A one-dimensional cluster ABCD with contact forces

The real line holds one particle A of mass 1, one particle B of mass 9, one particle C of mass 1 and one particle D of mass 1. H = Σpᵢ²/2mᵢ + Σgᵢⱼδ(xᵢ − xⱼ) over six pairs (ħ = 1), where g(AB) = −1, g(AC) = −1, g(AD) = −4, g(BC) = 0, g(BD) = −4 and g(CD) = 0. Is ABCD stable, and where is the bottom E of its spectrum?

Decimal bounds, including those on the margin of stability, are rounded outwards (lower ones down, upper ones up). Percentages come from the printed bounds.

A pair of reduced mass μ has the cusp exp(−κ|x|), with κ = −μg: κ(AB) = 1 × 9/10 = 9/10, κ(AC) = 1 × 1/2 = 1/2, κ(AD) = 4 × 1/2 = 2, κ(BC) = 0 × 9/10 = 0, κ(BD) = 4 × 9/10 = 18/5 and κ(CD) = 0 × 1/2 = 0. So AB is bound at −½ × 9/10 × 1 = −9/20, AC is bound at −½ × 1/2 × 1 = −1/4, AD is bound at −½ × 2 × 4 = −4 and BD is bound at −½ × 18/5 × 4 = −36/5.

Hall–Post: the internal kinetic energy is the sum of the pairs' relative ones with weights (mᵢ + mⱼ)/12, and each weight divides that pair's energy. That gives E ≥ −(9/20)/(5/6) − (1/4)/(1/6) − 4/(1/6) − (36/5)/(5/6) = −867/25 = −34.6800.

Barta: E is at least the least Hψ/ψ of any positive ψ. The product ψ of the six cusps cancels every δ, and decays in each gap at the rate a = Σκ of the pairs spanning it. With vᵢ = −∂ᵢ ln ψ/mᵢ, the twelve orderings up to reflection have
ordering | a | v | Hψ/ψ = −Σ½mv² | probability, rounded to sum to 1
ABCD | 17/5, 61/10, 28/5 | −17/5, −3/10, 1/2, 28/5 | −2199/100 | 0.0121
ABDC | 17/5, 61/10, 1/2 | −17/5, −3/10, 28/5, 1/2 | −2199/100 | 0.1355
ACBD | 17/5, 29/10, 28/5 | −17/5, 1/2, −3/10, 28/5 | −2199/100 | 0.0254
ACDB | 17/5, 29/10, 9/2 | −17/5, 1/2, −8/5, 1/2 | −831/100 | 0.0317
ADBC | 17/5, 5, 1/2 | −17/5, −8/5, 1/2, 1/2 | −831/100 | 0.1653
ADCB | 17/5, 5, 9/2 | −17/5, −8/5, 1/2, 1/2 | −831/100 | 0.0184
BACD | 9/2, 61/10, 28/5 | −1/2, −8/5, 1/2, 28/5 | −1821/100 | 0.0091
BADC | 9/2, 61/10, 1/2 | −1/2, −8/5, 28/5, 1/2 | −1821/100 | 0.1024
BCAD | 9/2, 5, 28/5 | −1/2, −1/2, −3/5, 28/5 | −1711/100 | 0.0112
BDAC | 9/2, 29/10, 1/2 | −1/2, 8/5, 12/5, 1/2 | −541/100 | 0.2154
CABD | 1/2, 29/10, 28/5 | −1/2, −12/5, −3/10, 28/5 | −1909/100 | 0.1731
CBAD | 1/2, 5, 28/5 | −1/2, −1/2, −3/5, 28/5 | −1711/100 | 0.1004
The least value, in ABCD, ABDC and ACBD, proves E ≥ −2199/100 = −21.9900. The probabilities go as 1/Πa, and averaging with their unrounded values gives E ≤ −9103/650 ≤ −14.0046.

The v need not be a gradient. Squaring ∂ᵢ + mᵢvᵢ proves E ≥ −max Σ½mv² whenever the separation speeds of two neighbours, before and after their exchange, add up to at least −2g: 2 for AB, 2 for AC, 8 for AD, 0 for BC, 8 for BD and 0 for CD. The optimum rounds to this, with v reversed and negated in mirror images.
ordering | v | Σ½mv²
ABCD | −2.82, −0.25, 0.51, 4.61 | 15.01355
ABDC | −2.67, −0.29, 4.67, 0.57 | 15.0098
ACBD | −3.01, 0.54, −0.22, 4.5 | 15.01865
ACDB | −4.32, 0.44, −2.56, 0.72 | 15.0376
ADBC | −4.45, −2.37, 0.67, 0.81 | 15.0578
ADCB | −4.55, −2.2, 0.8, 0.66 | 15.05145
BACD | −0.52, −1.09, 0.7, 5.09 | 15.0099
BADC | −0.54, −0.92, 5.11, 0.72 | 15.05065
BCAD | −0.47, −0.61, −0.4, 5.25 | 15.04135
BDAC | −0.85, 2.15, 4.12, 1.36 | 14.9745
CABD | −0.85, −2.4, −0.17, 4.83 | 15.03575
CBAD | −0.58, −0.44, −0.67, 5.25 | 15.0451
In ABDC, for instance, AB has 2.38 − 0.38 = 2 with BADC, BD has 4.96 + 3.04 = 8 with ADBC and DC has −4.1 + 4.1 = 0 with ABCD. Hence E ≥ −15.0578.

For an upper bound, let the rate in a gap depend freely on the two groups that it separates: a = 3.5 for A–BCD, 5.6 for B–ACD, 0.77 for C–ABD, 5.2 for D–ABC, 5.9 for AB–CD, 3.7 for AC–BD and 5.5 for AD–BC.
ordering | probability | v | Σ½mv² | contacts Σga
ABCD | 0.0230 | −3.5, −4/15, 0.7, 5.2 | 20.21 | −3.5
ABDC | 0.1555 | −3.5, −4/15, 5.13, 0.77 | 19.90 | −3.5 − 23.6 = −27.1
ACBD | 0.0367 | −3.5, −0.2, −1/6, 5.2 | 19.79 | −3.5 − 20.8 = −24.3
ACDB | 0.0341 | −3.5, −0.2, −1.9, 28/45 | 9.692 | −3.5 − 22.4 = −25.9
ADBC | 0.1668 | −3.5, −2, 473/900, 0.77 | 9.664 | −14 − 22 = −36
ADCB | 0.0229 | −3.5, −2, −0.1, 28/45 | 9.872 | −14
BACD | 0.0144 | −28/45, −0.3, 0.7, 5.2 | 15.55 | −5.6 − 5.9 = −11.5
BADC | 0.0972 | −28/45, −0.3, 5.13, 0.77 | 15.24 | −5.6 − 23.6 = −29.2
BCAD | 0.0154 | −28/45, 0.1, 0.3, 5.2 | 15.31 | −5.5 − 20.8 = −26.3
BDAC | 0.1549 | −28/45, 1.9, 2.93, 0.77 | 8.136 | −22.4 − 14.8 − 0.77 = −37.97
CABD | 0.1669 | −0.77, −2.93, −1/6, 5.2 | 18.23 | −0.77 − 3.7 − 20.8 = −25.27
CBAD | 0.1122 | −0.77, −473/900, 0.3, 5.2 | 15.10 | −5.5 − 20.8 = −26.3
The unrounded entries give E ≤ −14.4598, and sums of 3, 8 and 24 such functions give −14.5214, −14.6301 and −14.6631 (1.1 s).

Against E ≤ −14.6631, relative gaps are 137% for Hall–Post, 50% for Barta and 2.5% for the unrounded v, whose bound is −15.0288 (30 ms). Uncertified, the optimum's multipliers (and the trial state) give probability 0.173 (0.172) to CABD, 0.189 (0.170) to ABDC and 0.145 (0.162) to ADBC, the trial state's three likeliest orderings, while ⟨δ⟩ is 2.27 (2.43) for AB, 0.76 (0.69) for AC, 2.67 (2.56) for AD, 0.62 (0.65) for BC, 4.09 (3.99) for BD and 0.63 (0.63) for CD.

The same bound on the fragments gives thresholds of at least −14.6281 for C + ABD, −149/20 for AC + BD, at least −7.2001 for A + BCD, at least −4.3254 for B + ACD, −4 for AD + BC, at least −0.7971 for D + ABC and −9/20 for AB + CD. So ABCD is stable, by at least 0.0350, or about 0.24% of |E|.